Moment bounds for two spin-1 ions joined by a ligand at 100°

The cluster has six orbitals and eight electrons, with model parameters in eV:
- ions A and B: orbitals d₁ and d₂ at ε = −5.4; U = 5, J = 0.8
- ligand L: orbitals x and y at ε = −8; U = 4, J = 0.8
Each atom has Σ εᵢnᵢ + U Σ nᵢ↑nᵢ↓, plus Kanamori's (U − 5J/2)nᵢnⱼ − 2J Sᵢ·Sⱼ + J(c†ᵢ↑c†ᵢ↓cⱼ↓cⱼ↑ + h.c.) for each pair of its orbitals. The hopping −t Σσ (c†ᵢσ cⱼσ + h.c.) has t = 0.77 for A(d₁)–L(x); t = −0.77 for B(d₁)–L(x); t = 0.64 for A(d₁)–L(y) and B(d₁)–L(y).

E(S) is this finite model's lowest energy with total spin S, measured from −32.4 eV, the rounded minimum without hopping. Do high-degree operators on single atoms or bilinears between atoms give the better lower bound?

Bounds are rounded outwards (lower ones down, upper ones up). Gaps and percentages come from the printed numbers, and those marked ≤ are rounded up.

Writing n(s) for n electrons with spin s, the interacting atoms have these lowest energies at and near their fillings:
- A and B: 1(1/2) at −5.4; 2(0) at −6.6; 2(1) at −8.2; 3(1/2) at −5.2
- L: 2(0) at −12.8; 2(1) at −14.4; 3(1/2) at −16; 4(0) at −16

Without hopping, a lowest state has 2(1) on A, 4(0) on L and 2(1) on B, at −8.2 − 16 − 8.2. With it, numerical eigenvectors give E(0) ≤ −0.59519, E(1) ≤ −0.59572 and E(2) ≤ −0.59676. For certified lower bounds we minimize ⟨H⟩ over symmetric moments that make ⟨X†Y⟩ positive semidefinite for X and Y in one list for the whole cluster, in a state annihilated by Σnᵢ − 8, by the total Sᶻ − S and S⁺, and by operators that lead to an impossible sector. The list always has 1, c, c† and the bilinears within each atom.

One route adds the bilinears between atoms, which gives the D, Q and G conditions. The other makes each interacting atom's density matrix positive, and adds the spin-½ parts of its cubic operators c†cc and quintic ones c†c†ccc, with adjoints, in which just one orbital, a hopping one, appears an odd number of times. For example, with A's orbitals numbered in order, the commutator of c₁↑ with that atom's energy is −5.4c₁↑ + 5n₁↓c₁↑ + 2.6n₂↑c₁↑ + 3.4n₂↓c₁↑ − 0.8S⁻₂c₁↓ + 0.8c†₁↓c₂↓c₂↑. Spin dressing adds Sᶻc↑ + S⁻c↓, with an ion's spin and another atom's hopping electron.

constraints | moments for each S | seconds | E(0) ≥ | E(1) ≥ | E(2) ≥ | gap/|E(1)|
atomic density matrices | 87, 173, 173 | 0.3 | −0.763 | −0.727 | −0.6056 | 22%
those + cubic | 207, 413, 413 | 1.4 | −0.6443 | −0.6318 | −0.59677 | 6.1%
those + cubic + quintic | 487, 973, 973 | 6.2 | −0.6389 | −0.6302 | −0.59677 | 5.8%
DQG | 153, 354, 354 | 0.8 | −0.5965 | −0.59580 | −0.59677 | 0.013%
DQG + atomic density matrices | 163, 371, 371 | 1.7 | −0.5965 | −0.59580 | −0.59677 | 0.013%
both routes | 523, 1091, 1091 | 10 | −0.5963 | −0.59575 | −0.59677 | ≤0.01%
both + spin dressing | 636, 1343, 1343 | 19 | −0.59535 | −0.59575 | −0.59677 | ≤0.01%

For the triplet, which hopping takes down to −0.596 eV, DQG ends within 0.08 meV, while the atomic route leaves 34.48 meV. The trial states put the triplet 1.04 meV above the quintet, and the table proves at least 1.01 meV. These are some uncertified optimal moments for S = 1, each rounded on its own, where a hop is Σσ (c†c + h.c.).

mean of | first row | with cubic | DQG | last row | trial state, symmetrized
electrons in A(d₁) | 1.000 | 1.055 | 1.079 | 1.079 | 1.079
electrons in A(d₂) | 1.120 | 1.038 | 1.000 | 1.000 | 1.000
electrons in L(x) | 1.808 | 1.887 | 1.906 | 1.906 | 1.906
electrons in L(y) | 1.952 | 1.926 | 1.937 | 1.937 | 1.937
electrons in B(d₁) | 1.000 | 1.055 | 1.079 | 1.079 | 1.079
electrons in B(d₂) | 1.120 | 1.038 | 1.000 | 1.000 | 1.000
spin squared on A | 1.849 | 1.883 | 1.901 | 1.901 | 1.901
spin squared on B | 1.849 | 1.883 | 1.901 | 1.901 | 1.901
hop A(d₁)–L(x) | 0.758 | 0.472 | 0.419 | 0.419 | 0.419
hop A(d₁)–L(y) | 0.221 | 0.364 | 0.337 | 0.337 | 0.337
hop L(x)–B(d₁) | −0.758 | −0.472 | −0.419 | −0.419 | −0.419
hop L(y)–B(d₁) | 0.221 | 0.364 | 0.337 | 0.337 | 0.337
spin product of A and B | −0.840 | −0.886 | −0.923 | −0.923 | −0.923

Scaling every hopping changes the comparison as follows, leaving out S = 2 (within 1 meV throughout).

S | factor | E(S) ≤ | with cubic | gap | DQG | gap
0 | 0.25 | −0.041405 | −0.04169 | 0.69% | −0.041414 | ≤0.03%
0 | 0.5 | −0.16156 | −0.1657 | 2.6% | −0.16168 | 0.074%
0 | 2 | −1.9390 | −2.265 | 17% | −1.9458 | 0.35%
0 | 4 | −7.2935 | −7.504 | 2.9% | −7.3182 | 0.34%
1 | 0.25 | −0.041409 | −0.04163 | 0.53% | −0.041411 | ≤0.01%
1 | 0.5 | −0.16162 | −0.1648 | 2.0% | −0.16163 | ≤0.01%
1 | 2 | −1.94055 | −2.194 | 13% | −1.94125 | 0.036%
1 | 4 | −6.4661 | −6.842 | 5.8% | −6.4812 | 0.23%